Casimir inequalities for a spin-(½, 3/2, 1, ½) Heisenberg strip with four sites, one pentagon and one pendant spin per cell

Each cell n ∈ ℤ has spins aₙ, bₙ, cₙ and dₙ of lengths ½, 3/2, 1 and ½ (ħ = 1), and

H = Σₙ [aₙ·bₙ + aₙ·dₙ + dₙ·aₙ₊₁ + 2 bₙ·cₙ + bₙ·bₙ₊₁].

Bound the ground-state energy per cell, e, in exact rationals by adding angular momenta.

Bounds and percentage ranges are rounded outwards (lower ends down, upper ends up), but a fraction's decimal after ≈ is rounded to the nearest. The gap and percentages come from the printed bounds.

Averaged over n, let x = ⟨aₙ·bₙ⟩, y = ⟨aₙ·dₙ + dₙ·aₙ₊₁⟩/2, z = ⟨bₙ·cₙ⟩ and u = ⟨bₙ·bₙ₊₁⟩, so that e = x + 2y + 2z + u. A block here is two groups of spins, with one coupling inside each and one between them. The pairs in a group of total length A add up to [A(A + 1) − Σs(s + 1)]/2, and groups of lengths A ≥ B have a scalar product in [−B(A + 1), AB]. A block's lowest level, averaged over its images under the lattice's symmetries, is a linear inequality on the means, and a linear program combines these.

Single bonds give x ≥ −5/4, y ≥ −3/4, z ≥ −5/2 and u ≥ −15/4, so e ≥ −5/4 − 3/2 − 5 − 15/4 = −23/2 = −11.5.

Blocks of three spins:
- a₂·(d₁ + b₂) ≥ −½×(2 + 1), so x + y ≥ −3/2 (the last optimum had −2).
- d₁·(a₁ + a₂) ≥ −½×(1 + 1), so y ≥ −1/2 (was −3/4).
- b₁·(c₁ + b₂) ≥ −3/2×(5/2 + 1), so z + u ≥ −21/4 (was −25/4).
Then e = (x + y) + y + z + (z + u) ≥ −3/2 − 1/2 − 5/2 − 21/4 = −39/4 = −9.75. An optimal point is x = −1, y = −1/2, z = −5/2, u = −11/4.

Blocks of four spins:
- a₂·(d₁ + b₂ + d₂) ≥ −½×(5/2 + 1), so x + 2y ≥ −7/4 (was −2).
- b₂·(b₁ + c₂ + b₃) ≥ −3/2×(4 + 1), so z + 2u ≥ −15/2 (was −8).
Then e = (x + 2y) + (3/2)z + (1/2)(z + 2u) ≥ −7/4 − 15/4 − 15/4 = −37/4 = −9.25. An optimal point is x = −1, y = −3/8, z = −5/2, u = −5/2. Such blocks of five or six gain nothing in x, y, z and u alone.

Bring in the uncoupled p = ⟨bₙ·dₙ + dₙ·bₙ₊₁⟩/2 and q = ⟨dₙ·dₙ₊₁⟩, which must cancel in the end:
- With d₁ + b₂ + d₂ of length ½, 3/2 or 5/2, 5 a₂·(d₁ + b₂ + d₂) + d₁·b₂ + d₁·d₂ + b₂·d₂ is at least −15/4 − 9/4 = −6, −25/4 − 3/4 = −7 or −35/4 + 7/4 = −7, so 5x + 10y + 2p + q ≥ −7.
- With b₁ + b₂ of length 0, 1, 2 or 3, −4 d₁·(b₁ + b₂) + b₁·b₂ is at least 0 − 15/4 = −15/4, −2 − 11/4 = −19/4, −4 − 3/4 = −19/4 or −6 + 9/4 = −15/4, so u − 8p ≥ −19/4.
- d₁·d₂ ≤ ½×½, so q ≤ 1/4.
Then e = (1/5)(5x + 10y + 2p + q) + (61/40)z + (19/40)(z + 2u) + (1/20)(u − 8p) − (1/5)q ≥ −7/5 − 61/16 − 57/16 − 19/80 − 1/20 = −145/16 = −9.0625. An optimal point is x = −9/16, y = −1/2, z = −5/2, u = −5/2, p = 9/32, q = 1/4.

All two-group blocks of up to six among nine consecutive spins (ordered a₁, b₁, c₁, d₁, a₂, …), with 23 unknowns, give e ≥ −8.8968 from 14 inequalities, a separate certificate that is not printed. The uncoupled p and q were picked with hindsight, by trying subsets of the means in this program's certificate.

From above, take products of blocks in which two groups at full length are coupled to their least total spin. The projection theorem gives the moments, and a bond between blocks has their product. Periods of 1 and 2 cells were searched.
- Single spins, repeated every two cells: point a₁, c₁, b₂, d₂ up and b₁, d₁, a₂, c₂ down. Then x = −3/4, y = (2×1/4 − 2×1/4)/4 = 0, z = −3/2 and u = −9/4, so e ≤ −6.
- Pairs, repeated every two cells: couple b₁ with c₁ to total spin ½, pointing up, so that ⟨b₁·c₁⟩ = −5/2, ⟨bᶻ₁⟩ = 5/6 and ⟨cᶻ₁⟩ = −1/3; likewise b₂ with c₂, pointing down; couple d₁ with a₂ to a singlet, so that ⟨d₁·a₂⟩ = −3/4; likewise d₂ with a₃. Then x = 0, y = (−2×3/4 + 2×0)/4 = −3/8, z = −5/2 and u = −25/36, so e ≤ −58/9 ≈ −6.4444.
- Up to five spins, repeated every two cells: couple d₁ + d₂ (spin 1) with a₂ to total spin ½, pointing down, so that, for example, ⟨d₁·a₂⟩ = −1/2, ⟨dᶻ₁⟩ = −1/3 and ⟨aᶻ₂⟩ = 1/6; couple b₂ + a₃ + c₃ (spin 3) with c₂ + b₃ (spin 5/2) to total spin ½, pointing up, so that, for example, ⟨b₂·b₃⟩ = −3, ⟨c₂·a₃⟩ = −2/3, ⟨a₃·b₃⟩ = −1, ⟨c₂·c₃⟩ = −4/3, ⟨b₂·c₂⟩ = −2, ⟨bᶻ₂⟩ = 2/3, ⟨aᶻ₃⟩ = 2/9, ⟨cᶻ₃⟩ = 4/9, ⟨cᶻ₂⟩ = −1/3 and ⟨bᶻ₃⟩ = −1/2. Then x = (−1 + 1/9)/2 = −4/9, y = (−2×1/2 − 2×2/27)/4 = −31/108, z = −2 and u = (−1/3 − 3)/2 = −5/3, so e ≤ −361/54 ≈ −6.6852.

Numerically, weighted clusters of 9 spins certify e ≥ −8.270 (0.2 s for the best cluster tried), and a matrix-product state of bond dimension 32 certifies e ≤ −7.892 (2 s). The gap between the rational bounds −8.8968 (from all two-group blocks) and −361/54 is 2.21, about 28% of |e| ≈ 7.892. By the numerical bounds, the rational lower bound's own error is 28 to 46% of that gap.

The matrix-product state has x = −0.5292, y = −0.3557, z = −2.2703, u = −2.1110, p = 0.0655 and q = 0.1720 (uncertified). Its excess over −145/16, which includes its own error, is the sum of each inequality's slack times its multiplier:

inequality | slack | multiplier | product
5x + 10y + 2p + q ≥ −7 | 1.1000 | 1/5 | 0.2200
z ≥ −5/2 | 0.2297 | 61/40 | 0.3503
z + 2u ≥ −15/2 | 1.0077 | 19/40 | 0.4787
u − 8p ≥ −19/4 | 2.1150 | 1/20 | 0.1058
q ≤ 1/4 | 0.0780 | 1/5 | 0.0156

These products, from the rounded means, add up to 1.1704.

With coupling J on the x, y and u bonds, e = Jx + 2Jy + 2z + Ju. Keep to coupled pairs. Other blocks then matter too:
- b₂·(b₁ + b₃) ≥ −3/2×(3 + 1), so u ≥ −3.

J | optimal x, y, z, u | e ≥
0 to 4 | −3/4, −1/2, −5/2, −5/2 | −5 − (17/4)J
4 to 8 | −3/4, −1/2, −3/2, −3 | −3 − (19/4)J